The best order of 7 unequal ions on a ring

7 classical particles move on a circle of radius 1: 4 of kind A (charge q = 2) and 3 of kind B (charge q = 3). A pair at chord distance r adds qq′/r. Find the order in the ground state, and enclose its energy E₀.

Bounds, including the cost of other orders, are rounded outwards (lower ones down, upper ones up), and the closest rival's energy down and its slack up. Percentages come from the printed bounds.

Clusters first. Each pair is best off diametrically opposite, which gives AA 6 × 2, AB 12 × 3, BB 3 × 4.5. So E₀ ≥ 61.5. The sum of a triple's three such pair energies has the minimum (certified as below) AAA 6.928 (×4), AAB 9.206 (×18), ABB 12.079 (×12), BBB 15.588 (×1). Each pair lies in 5 triples, and dividing the total by 5 gives E₀ ≥ 70.79. The 35 clusters of 4, divided by 10, give 78.09. The 21 clusters of 5, divided by 10, give 84.15.

In a fixed cyclic order a pair's angle θ stays between 0 and 2π, and with r = 2 sin(θ/2) its energy has a second derivative of at least (1/8)qq′. Under shifts δ with Σqδ = 0, the pairs' Taylor terms ½ × (1/8)qq′(δ − δ′)² add up to (17/16)Σqδ², as Σq = 17. So trial angles with net torques G (per radian) bound their whole order by E ≥ E_trial − Σ (4/17)G²/q. Take AABABAB at 0, 45.3, 97.5, 150.1, 202.7, 255.3, 307.8 degrees. For each later particle, a row gives the distance, the pair energy and the torque on that particle, each calculated from the angles.
A₁ | 0.77, 5.19345, 6.223 | 1.504, 3.99021, 1.75 | 1.932, 2.07007, 0.276 | 1.961, 3.05984, −0.307 | 1.584, 2.52603, −0.974 | 0.88, 6.81912, −6.96
A₂ | 0.88, 6.81912, 6.96 | 1.585, 2.52433, 0.972 | 1.961, 3.05931, 0.306 | 1.932, 2.07055, −0.277 | 1.504, 3.99021, −1.75
B₃ | 0.886, 6.77092, 6.85 | 1.589, 5.66455, 2.165 | 1.963, 3.05719, 0.3 | 1.93, 4.66203, −0.631
A₄ | 0.886, 6.77092, 6.85 | 1.589, 2.51758, 0.962 | 1.962, 3.05772, 0.301
B₅ | 0.886, 6.77092, 6.85 | 1.588, 5.66833, 2.171
A₆ | 0.885, 6.7829, 6.877
particle | G | slack
A₁ | −0.008 | 7.5×10⁻⁶
A₂ | 0.012 | 1.7×10⁻⁵
B₃ | 0.026 | 5.3×10⁻⁵
A₄ | −0.015 | 2.6×10⁻⁵
B₅ | −0.007 | 3.8×10⁻⁶
A₆ | −0.016 | 3.0×10⁻⁵
B₇ | 0.008 | 5.0×10⁻⁶
The rows' pair energies sum to 23.65872 + 18.46352 + 20.15469 + 12.34622 + 12.43925 + 6.7829. The minimum for AABABAB is therefore in [93.84515, 93.84531].

trial for AABABAB | lower | upper | gap/E₀
equal spacing | 92.98 | 93.99 | 1.1%
equilibrium rounded to 5° | 92.7 | 94.0 | 1.4%
equilibrium rounded to 1° | 93.794 | 93.850 | 0.060%
equilibrium rounded to 0.1° | 93.84515 | 93.84531 | 0.00017%
Measured from the final upper bound, the cluster bounds leave 34%, 25%, 17% and 10%.

The closest rival, AABAABB, taken at 0, 45.4, 97.5, 149.7, 195, 247.4, 307.6, has the torques 0.015, −0.025, 0.028, −0.038, 0.014, 0.033, −0.027, so it can't go below its energy less its slack, 93.8739 − 0.0005 = 93.8734. Certifying all 4 orders (up to rotation and reflection) at their equilibria, in interval arithmetic, took under 0.01 s.
rank | order | spacings, each to the nearest degree | E, at least
1 | AABABAB | 45, 52, 53, 53, 53, 53, 52 | 93.84527
2 | AABAABB | 45, 52, 52, 45, 52, 60, 52 | 93.8738
3 | AAABABB | 45, 45, 52, 53, 53, 60, 52 | 93.8814
4 | AAAABBB | 45, 45, 45, 52, 60, 60, 52 | 93.9235
The first equilibrium's energy is at most 93.84528. So 93.84527 ≤ E₀ ≤ 93.84528, and the ground state is AABABAB. Any inequivalent order costs at least 0.028 more, about 0.030% of E₀.